Chiral XY chain with a biquadratic coupling in the potential (1 − cos x) + 0.2(1 − cos 3x)

An infinite classical chain has planar spins at angles xᵢ, and H = Σ [W(xᵢ₊₁ − xᵢ) + V(xᵢ)], with W(d) = 1 − cos(d − a) + 0.2(1 − cos 2d) and V(x) = (1 − cos x) + 0.2(1 − cos 3x). Bound the least energy per site, E₀, over all configurations and mean twists, for a = 35°, 65°, 90°, 120°, 130° and 160°.

Bounds are rounded outwards (lower ones down, upper ones up) after allowing for numerical error, so even a round value can move by one in the last place. Gaps come from the printed bounds.

Give the link from x to y the energy W(y − x) + (V(x) + V(y))/2 + u(y) − u(x). For any bounded u the last two terms telescope, so the cheapest link bounds E₀ from below. The symmetry (x, y) → (−y, −x) allows an odd u, so take u = Σ bₘ sin mx, with m = 1 to n. A linear program chooses the bₘ, and interval arithmetic on a refined grid, with a bound on the curvature between its points, proves each minimum. By periodicity only |y − x − a| ≤ π matters.

For a = 35°, the trial state, from a search of periodic ones, has every x = 0°. It gives E₀ ≤ 0.18085. With u = 0 a cheapest link runs from about −7° to 7°, and changes sin x by 0.24, which a chain cannot do on average. Percentages are relative to the upper bound.

n | bₘ | lower bound | gap
0 | – | 0.1105 | 39%
1 | 0.58 | 0.18083 | 0.011%

For a = 65°, the trial state has every x = 0°. It gives E₀ ≤ 0.57739, while states with mean steps of 51.4° and 60° lie 64% and 75% higher (such comparisons use unrounded energies, and omit rivals with periods over 7 sites, which can lie closer or slightly lower). With u = 0 a cheapest link runs from about −13° to 13°, and changes sin x by 0.45.

n | bₘ | lower bound | gap
0 | – | 0.369 | 36%
1 | 0.9 | 0.57737 | 0.0035%

For a = 90°, the trial state has every x = 0°. It gives E₀ ≤ 1.00001, while states with mean steps of 51.4° and 60° lie 11% and 12% higher. With u = 0 a cheapest link runs from about −19° to 19°, and changes sin x by 0.65.

n | bₘ | lower bound | gap
0 | – | 0.681 | 32%
1 | 0.5 | 0.9197 | 8.0%
2 | 0.570, 0.212 | 0.99987 | 0.014%

For a = 120°, the trial state takes x = 0°, 106.1°, 253.9° and repeats 360° further on, a mean step of 120°. It gives E₀ ≤ 1.22735, while states with mean steps of 102.9° and 90° lie 2.6% and 4.6% higher. With u = 0 a cheapest link runs from about −109° to 14°, and changes sin x by 1.2.

n | bₘ | lower bound | gap
0 | – | 1.002 | 18%
1 | 0.179 | 1.1967 | 2.5%
2 | 0.17, −0.02 | 1.1980 | 2.4%
3 | 0.222, −0.020, 0.089 | 1.22725 | 0.0081%

For a = 130°, the trial state takes x = 106.1°, 253.9°, 360° and repeats 360° further on, a mean step of 120°. It gives E₀ ≤ 1.24247, while states with mean steps of 144° and 154.3° lie 1.5% and 2.9% higher. With u = 0 a cheapest link runs from about −115° to 17°, and changes sin x by 1.2.

n | bₘ | lower bound | gap
0 | – | 0.995 | 20%
1 | 0.15 | 1.1588 | 6.7%
2 | 0.138, −0.029 | 1.1622 | 6.5%
3 | 0.164, −0.042, 0.070 | 1.2146 | 2.2%
5 | not listed | 1.24114 | 0.11%

For a = 160°, the trial state takes x = −29.5°, 131.7° and repeats 360° further on, a mean step of 180°. It gives E₀ ≤ 1.16499, while states with mean steps of 154.3° and 144° lie 3.2% and 9.2% higher. With u = 0 a cheapest link runs from about −126° to 25°, and changes sin x by 1.2.

n | bₘ | lower bound | gap
0 | – | 1.026 | 12%
1 | 0.07 | 1.1074 | 4.9%
2 | 0.064, −0.055 | 1.1147 | 4.3%
3 | 0.065, −0.068, 0.013 | 1.1334 | 2.7%
5 | not listed | 1.1510 | 1.2%
8 | not listed | 1.16305 | 0.17%

The lower bounds took 4 s.